Certified bond orders and spin correlations of an acyclic C₁₀H₁₂ hydrocarbon in the Pariser–Parr–Pople model

The molecule is C₁₀H₁₂, with the SMILES C=CC=CC=C(C=C)C=C. Its 10 carbons, numbered in that order, have one π orbital each, and the nine bonds are 1–2–…–8, 9–10 and 6–9. The Hamiltonian is H = −t Σ hᵢⱼ + U Σ nᵢ↑nᵢ↓ + Σ Vᵢⱼ(nᵢ − 1)(nⱼ − 1), where hᵢⱼ = Σσ (c†ᵢσ cⱼσ + h.c.) hops along a bond. Here t = 2.4 eV and U = 11.13 eV. The geometry is idealized as flat, with bonds of 1.4 Å and 120° angles; 1–2–3–4, 2–3–4–5, 3–4–5–6, 4–5–6–7, 9–6–7–8 and 5–6–9–10 are trans. The last sum has each pair of atoms once. At r Å apart, Vᵢⱼ is the Mataga–Nishimoto form U/(1 + Ur/14.4) rounded to 0.01 eV, which at the shortest distances gives 5.35 eV at 1.40 Å, 3.87 eV at 2.425 Å and 3.52 eV at 2.80 Å.

Consider the lowest state of this finite lattice model with 10 π electrons and total spin S = Sᶻ = 0, or the equal mixture if there are several. We bound its expectation values of 12 local operators X, such as h₉,₁₀, n₁↑n₁↓ and S₉·S₁₀. A bond's order is ⟨hᵢⱼ⟩/2.

Bounds are rounded outwards (lower ones down, upper ones up, after a tiny safety margin that can shift even round values). Ratios and percentages come from the printed numbers.

The Hückel levels are ±4.918, ±3.953, ±2.400 (twice) and ±0.711 eV, so 10 free electrons close a shell below a gap of 1.422 eV. Atom by atom, the frontier orbitals are (0.45, 0.13, −0.41, −0.25, 0.33, 0.35, −0.11, −0.38, −0.11, −0.38) at −0.711 eV and (0.45, −0.13, −0.41, 0.25, 0.33, −0.35, −0.11, 0.38, −0.11, 0.38) at 0.711 eV. A Lanczos vector of spin 0 over 63,504 determinants shows that the lowest singlet has ⟨H⟩ ≤ −17.0302 eV, against −14.7949 eV for the best determinant found, a correlation energy of 2.2353 eV. So that singlet's ⟨X⟩ lies between the least and greatest values over all moments that obey its ceiling on ⟨H⟩, make ⟨A†B⟩ a positive semidefinite matrix, and have ⟨A†Z⟩ = 0 for Z = Σnᵢ − 10 and the total Sᶻ and S⁺. They are also invariant under spin rotations and particle–hole conjugation. A and B run over 1, cᵢσ, nᵢ, nᵢ↑nᵢ↓, cᵢ↑cᵢ↓ and the spins Sᵢ and the families below, together with adjoints, spin-rotated images and i ↔ j.

level | added | moments | ⟨H⟩ ≥ | room under the ceiling | room/correlation energy | seconds for all X
1 | nᵢ↓cᵢ↑ on the 10 atoms | 280 | −19.7325 | 2.7023 | 121% | 2.8
2 | c†ᵢσ cⱼσ′ and cᵢσ cⱼσ′ on the 9 bonds | 541 | −18.0951 | 1.0649 | 48% | 8.3
3 | Sᶻᵢcⱼ↑ + S⁻ᵢcⱼ↓ on the 9 bonds; nᵢcⱼ↑ on the 9 bonds; c†ⱼ↓cᵢ↑cᵢ↓ on the 9 bonds | 1459 | −17.4056 | 0.3754 | 17% | 70
4 | stationarity conditions, ⟨[H, A†B]⟩ = 0, true of any eigenstate, for A and B of the form cᵢ↑ or nᵢ↓cᵢ↑ | 1549 | −17.4056 | 0.3754 | 17% | 84

Each end of each interval on ⟨X⟩ has its own verified certificate.

X | free electrons | level 1 | level 2 | level 3 | level 4 | trial state
h₁₂ | 1.711 | [−0.22, 2.01] | [0.47, 1.96] | [0.863, 1.841] | [0.863, 1.841] | 1.527
h₂₃ | 1.005 | [−0.45, 1.96] | [0.07, 1.75] | [0.375, 1.454] | [0.375, 1.454] | 0.834
h₃₄ | 1.479 | [−0.39, 1.99] | [0.35, 1.87] | [0.748, 1.701] | [0.748, 1.701] | 1.359
h₄₅ | 1.119 | [−0.40, 1.99] | [0.21, 1.80] | [0.484, 1.516] | [0.484, 1.516] | 0.925
h₆₉ | 0.887 | [−0.50, 1.89] | [0.04, 1.65] | [0.298, 1.333] | [0.298, 1.333] | 0.758
h₉,₁₀ | 1.768 | [−0.16, 2.01] | [0.53, 1.97] | [0.950, 1.872] | [0.950, 1.872] | 1.561
h₉,₁₀ − h₆₉ | 0.881 | [−1.70, 2.34] | [−0.88, 1.80] | [−0.268, 1.476] | [−0.268, 1.476] | 0.803
n₁↑n₁↓ | 0.250 | [−0.01, 0.43] | [0.01, 0.28] | [0.037, 0.202] | [0.037, 0.202] | 0.115
n₆↑n₆↓ | 0.250 | [0.01, 0.44] | [0.04, 0.32] | [0.089, 0.247] | [0.089, 0.247] | 0.163
S₁·S₃ | 0.000 | [−0.73, 0.73] | [−0.35, 0.48] | [−0.171, 0.352] | [−0.171, 0.352] | 0.088
S₆·S₉ | −0.074 | [−0.71, 0.71] | [−0.54, 0.19] | [−0.374, 0.053] | [−0.374, 0.053] | −0.119
S₉·S₁₀ | −0.293 | [−0.75, 0.75] | [−0.68, −0.06] | [−0.611, −0.242] | [−0.611, −0.242] | −0.477

Level 3 proves that the interaction lowers ⟨n₁↑n₁↓⟩ and that the interaction lowers ⟨n₆↑n₆↓⟩. No level proves that bond 9–10 has a higher order than 6–9, that the interaction lowers ⟨S₉·S₁₀⟩ or that the spins on atoms 1 and 3 are ferromagnetically correlated, as in the trial state. Subtracting level 4's intervals of h₉,₁₀ and h₆₉ would give [−0.383, 1.574], 1.12 times as wide as bounding the difference itself. Stationarity narrows no interval at these digits.

A worse trial state raises the ceiling. At level 3 the interval for h₆₉ then grows like this:

ceiling raised by | room | interval | width/√room
0 | 0.3754 | [0.298, 1.333] | 1.7
0.4 | 0.7754 | [0.078, 1.526] | 1.6
1 | 1.3754 | [−0.160, 1.707] | 1.6
6 | 6.3754 | [−1.270, 2.001] | 1.3

From the first row to the third, the width goes as the room to the power 0.45, near the ½ expected if the least energy at fixed ⟨X⟩ is quadratic in ⟨X⟩.